Quantum bond vibrations in a C₁₂H₈ skeleton with one four-membered ring, one five-membered ring and one seven-membered ring

In a Su–Schrieffer–Heeger model without Coulomb terms, 12 π electrons in all, each of spin ½, move on 12 carbon atoms, bonded along 1–2–3–4–5–1, 3–10–9–8–7–6–4, 7–12–11–8. The one-electron matrix h has −t on each of the 14 bonds, and each t is the coordinate of its own untruncated oscillator, with the potential (t − 1)²/κ and the quantum ω. In units of an unstrained bond's hopping, κ = 1 and ω = 0.1. Enclose the ground energy E, counted from the free oscillators' zero-point energy.

Bounds are rounded outwards (lower ones down, upper ones up), and both terms of a bond's energy are rounded so as to lower it. The tables' gaps come from the printed numbers.

At t = 1, det(x + h) = x¹² − 14x¹⁰ + 69x⁸ − 2x⁷ − 144x⁶ + 12x⁵ + 123x⁴ − 16x³ − 35x² + 6x + 1. The occupied Hückel levels are −2.428, −2.081, −1.422, −1.058, −0.636, −0.319, which before rounding give −15.889. A Lewis structure that doubles 1–5, 2–3, 4–6, 7–12, 8–11, 9–10, at t = 2, gives E ≤ −6·3 = −18.

At any geometry the electrons' energy is at least −tr|X|, with X = h − μ, and tr|X| ≤ tr(A + XA⁻¹X)/2 for every matrix A > 0. That is quadratic in the t's, so H lies above a set of softened harmonic oscillators. For μ = 0 and a diagonal A, each atom adds −A/2. A bond gains −ct², with c the mean of 1/A on its two atoms, and its ground energy is −c/(1 − κc) + (ω/2)(√(1 − κc) − 1).
A = 2.5, as in McClelland's bound, gives E ≥ −12·1.25 − 14(0.6667 + 0.0113) = −24.492. Better, take A = 2.4 on the eight atoms with two bonds and 2.8 on the four atoms with three bonds:
four bonds of type 2–2: c = 5/12, 1 − κc = 7/12, energy −0.7143 − 0.0119
eight bonds of type 2–3: c = 65/168, 1 − κc = 103/168, energy −0.6311 − 0.0109
two bonds of type 3–3: c = 5/14, 1 − κc = 9/14, energy −0.5556 − 0.01
So E ≥ −(8·2.4 + 4·2.8)/2 − 4·0.7262 − 8·0.642 − 2·0.5656 = −24.372.

From above, relaxing the bonds to t = 1 + κp, with p the bond order, moves the levels to −3.74, −3.18, −2.33, −1.77, −1.11, −0.82, at an elastic cost of 5.075. From the unrounded levels, that determinant gives E ≤ −20.833, and mixing in states with one phonon and one electron–hole pair gives E ≤ −20.894 (20 ms). The unrounded levels' HOMO–LUMO gap goes from 0.426 to 1.294. The tables give upper minus lower bound relative to the upper bound's gain over Hückel, here 5.005. The choice A = |X|, with μ at the Fermi level, makes the inequality exact at one geometry. At the relaxed one its diagonal is 2.15, 2.05, 2.40, 2.38, 2.03, 2.10, 2.29, 2.25, 2.16, 2.04, 2.03, 2.01. The first two rows are worked above, and the last bound is a separate certificate with a full matrix A.
A | E ≥ | gap
a number | −24.492 | 72%
by number of bonds | −24.372 | 69%
|X| with every t ≈ 1.56 | no bound: the oscillators are unstable | undefined
|X| at the relaxed geometry | no bound: the oscillators are unstable | undefined
optimized (80 ms) | −21.140 | 4.9%

The optimized A leaves frequencies of 0.18, 0.37, 0.43, 0.48, 0.52, 0.54, 0.58, 0.59, 0.65, 0.70, 0.72, 0.75, 0.79, 0.81 times ω. Against the determinant it loses 0.307, 3.9% of that in the potential's minimum and 96.1% in zero-point energy, while the phonon admixture gains 0.061. Uncertified:
bonds | Hückel p | relaxed t | mean t in the lower bound
1–2 | 0.71 | 1.77 | 1.72
1–5 | 0.60 | 1.52 | 1.56
2–3 | 0.53 | 1.48 | 1.50
3–4 | 0.43 | 1.36 | 1.38
3–10 | 0.61 | 1.71 | 1.65
4–5 | 0.64 | 1.73 | 1.67
4–6 | 0.50 | 1.45 | 1.47
6–7 | 0.74 | 1.80 | 1.76
7–8 | 0.43 | 1.42 | 1.40
7–12 | 0.31 | 1.21 | 1.25
8–9 | 0.68 | 1.77 | 1.71
8–11 | 0.34 | 1.23 | 1.27
9–10 | 0.61 | 1.53 | 1.57
11–12 | 0.80 | 1.92 | 1.86

one change | range of relaxed t | E ≥, relaxed A | E ≥, optimized A | E ≤ | gap
ω = 0.03 | as above | unstable | −20.929 | −20.852 | 1.6%
ω = 0.3 | as above | unstable | −21.698 | −21.001 | 14%
ω = 0.5 | as above | unstable | −22.209 | −21.092 | 21%
ω = 1 | as above | unstable | −23.360 | −21.275 | 39%
κ = 0.1 | 1.03 to 1.08 | −16.418 | −16.417 | −16.380 | 7.5%
κ = 0.2 | 1.06 to 1.17 | −16.945 | −16.943 | −16.874 | 7.0%
κ = 0.3 | 1.08 to 1.26 | −17.470 | −17.467 | −17.370 | 6.5%
κ = 1.2 | 1.25 to 2.11 | unstable | −22.200 | −21.921 | 4.6%
κ = 1.5 | 1.31 to 2.40 | unstable | −23.804 | −23.483 | 4.2%